Exactly solvable pieces for the mixed-spin (1, 3/2) Heisenberg model on the pendant-spin face-centred cubic lattice, J = (1, −2/3)

Spins 1 (A sites) and 3/2 (B sites) sit on the infinite face-centred cubic lattice with one extra site hanging from every site. Its 3D cell has two sites (A, B), and A(1,0,0) is A shifted by (1,0,0) cells. Each cell's seven bonds form two symmetry classes:
class 1, J₁ = 1: A–A(1,0,0), A–A(0,1,0), A–A(0,0,1), A–A(1,−1,0), A–A(1,0,1), A–A(0,1,1) (making a connected net)
class 2, J₂ = −2/3: A–B (to the pendant sites, making dimers)
H = Σ J Sᵢ·Sⱼ counts each bond once, with ħ = 1. Bound the ground-state energy per site, e.

Decimal bounds are rounded outwards (lower ones down, upper ones up). Gaps and percentages come from the printed numbers.

Let cₖ be the mean of ⟨S·S⟩ over class k. The classes have 3 and 1/2 bonds per site, so e = 3c₁ − (1/3)c₂. An operator inequality on a small piece, averaged over its symmetry copies, constrains c₁ and c₂ in any state. Minimizing e under such constraints gives a lower bound. A piece's sites are numbered as listed, and a sum of spins shares its letter with its quantum number.

Single bonds allow −2 ≤ c₁ ≤ 1 for spins 1 and 1 and −5/2 ≤ c₂ ≤ 3/2 for spins 1 and 3/2, so e ≥ −13/2, with the optimum c = (−2, 3/2).

Stars.
(a) On the twelve-arm star {A, A(1,0,0), A(−1,0,0), A(0,1,0), A(0,−1,0), A(0,0,1), A(0,0,−1), A(1,−1,0), A(−1,1,0), A(1,0,1), A(−1,0,−1), A(0,1,1), A(0,−1,−1)}, K = S₂+…+S₁₃ and T = S₁+K give S₁·K = (1/2)T(T+1) − (1/2)K(K+1) − 1, with minimum −13 at (K, T) = (12, 11) (next −12 at (11, 10), then −11 at (10, 9)). Its twelve bonds of class 1 give 12c₁ ≥ −13, which the last optimum's −24 violates.
By c₂ ≤ 3/2 and (a), e = (1/3)(−c₂) + (1/4)(12c₁) ≥ −1/2 − 13/4 = −15/4, now at c = (−13/12, 3/2).

Simplices.
(b) On the tetrahedron {A, A(1,0,0), A(0,1,0), A(0,0,−1)}, T = S₁+S₂+S₃+S₄ gives S₁·S₂ + S₁·S₃ + S₁·S₄ + S₂·S₃ + S₂·S₄ + S₃·S₄ = (1/2)T(T+1) − 4, with minimum −4 at T = 0 (next −3 at 1, then −1 at 2). Its six bonds of class 1 give 6c₁ ≥ −4, which the last optimum's −13/2 violates.
By c₂ ≤ 3/2 and (b), e = (1/3)(−c₂) + (1/2)(6c₁) ≥ −1/2 − 2 = −5/2, now at c = (−2/3, 3/2).

Complete multipartite pieces.
(c) On the complete bipartite graph of 2 + 4 sites {A, A(1,0,0), A(0,1,0), A(0,0,−1), A(1,−1,0), A(1,0,1)}, K = S₁+S₂, L = S₃+S₄+S₅+S₆ and T = K+L give K·L = (1/2)T(T+1) − (1/2)L(L+1) − (1/2)K(K+1), with minimum −10 at (K, L, T) = (2, 4, 2) (next −8 at (2, 3, 1)). Its eight bonds of class 1 give 8c₁ ≥ −10, which the last optimum's −16/3 satisfies.
They gain nothing, as c = (−2/3, 3/2) still satisfies the one inequality kept for these pieces.

Pieces with weighted inner bonds.
(d) On the 6-site piece {A, A(1,0,0), A(0,1,0), A(0,0,−1), A(1,−1,0), A(1,0,1)}, K = S₁+S₂, L = S₃+S₄, M = S₅+S₆, N = L+M and T = K+N give 5K·N + 6S₅·S₆ + 6S₃·S₄ + 6S₁·S₂ = (5/2)T(T+1) − (5/2)N(N+1) + 3M(M+1) + 3L(L+1) + (1/2)K(K+1) − 36, with minimum −36 at (K, L, M, N, T) = (0, 0, 0, 0, 0) and (2, 1, 1, 2, 0) (next −34 at (1, 0, 1, 1, 0) and (2, 1, 2, 3, 1)), up to swapping like groups of sites. Its eleven bonds of class 1, counted with their weights, give 58c₁ ≥ −36, which the last optimum's −116/3 violates.
By c₂ ≤ 3/2 and (d), e = (1/3)(−c₂) + (3/58)(58c₁) ≥ −1/2 − 54/29 = −137/58, now at c = (−18/29, 3/2).

Trial states give upper bounds.
Put the whole cell up, reversing with each step along the second or third axis. Then 4 of 6 and 0 of 1 bonds are antiparallel, so c = (−1/3, 3/2) and e ≤ −3/2 = −1.5.
On each antiparallel bond, with i up and j down, now apply exp(−2iθ SˣᵢSʸⱼ), and write s = sin θ, u = cos θ. These gates commute, and a partner of spin S shortens a site's mean spin by u^(2S). Summing 2S over a site's partners gives m = 16 (A) and 0 (B). With g = uᵐ⁻¹, a gated bond's ⟨S·S⟩ is multiplied by gᵢgⱼ + s(gᵢ + gⱼ), and any other's by u^(2S) for each partner that its ends don't share:
  c₁ = (1/3)u¹⁶ − (2/3)u³⁰ − (4/3)su¹⁵
  c₂ = (3/2)u¹⁶
At s = 0.07, c ≈ (−0.38878, 1.44220) and e ≤ −1.6470.

Each row keeps the pieces above it, except in the last column. Gaps run from the exact fractions above to the −1.6470 of the gated state, relative to its magnitude.
pieces added | inequalities kept for these pieces (the strongest for each left side) | e ≥ | gap | e ≥ from these and single bonds
single bonds | 4 | −6.5000 | 295% | −6.5000
stars | 4 | −3.7500 | 128% | −3.7500
simplices | 1 | −2.5000 | 52% | −2.5000
complete multipartite pieces | 1 | −2.5000 | 52% | −4.2500
pieces with weighted inner bonds | 6 | −2.3621 | 43% | −2.3621
The last column also rests on:
  for complete multipartite pieces, e = (1/3)(−c₂) + (3/8)(8c₁) ≥ −1/2 − 15/4 = −17/4
Of the inequalities kept in all rows together, eight aren't printed above, as no bound in the table needs them.

So −2.3621 ≤ e ≤ −1.6470. The gated state leaves slack 0.0578 in c₂ ≤ 3/2 and 13.4508 in (d). Multiplied by 1/3 and 3/58, that is 3% and 97% of the gap of 0.7151. With e ≤ −1.6470, the inequalities above force −0.621 ≤ c₁ ≤ −0.382; c₂ ≥ −0.646.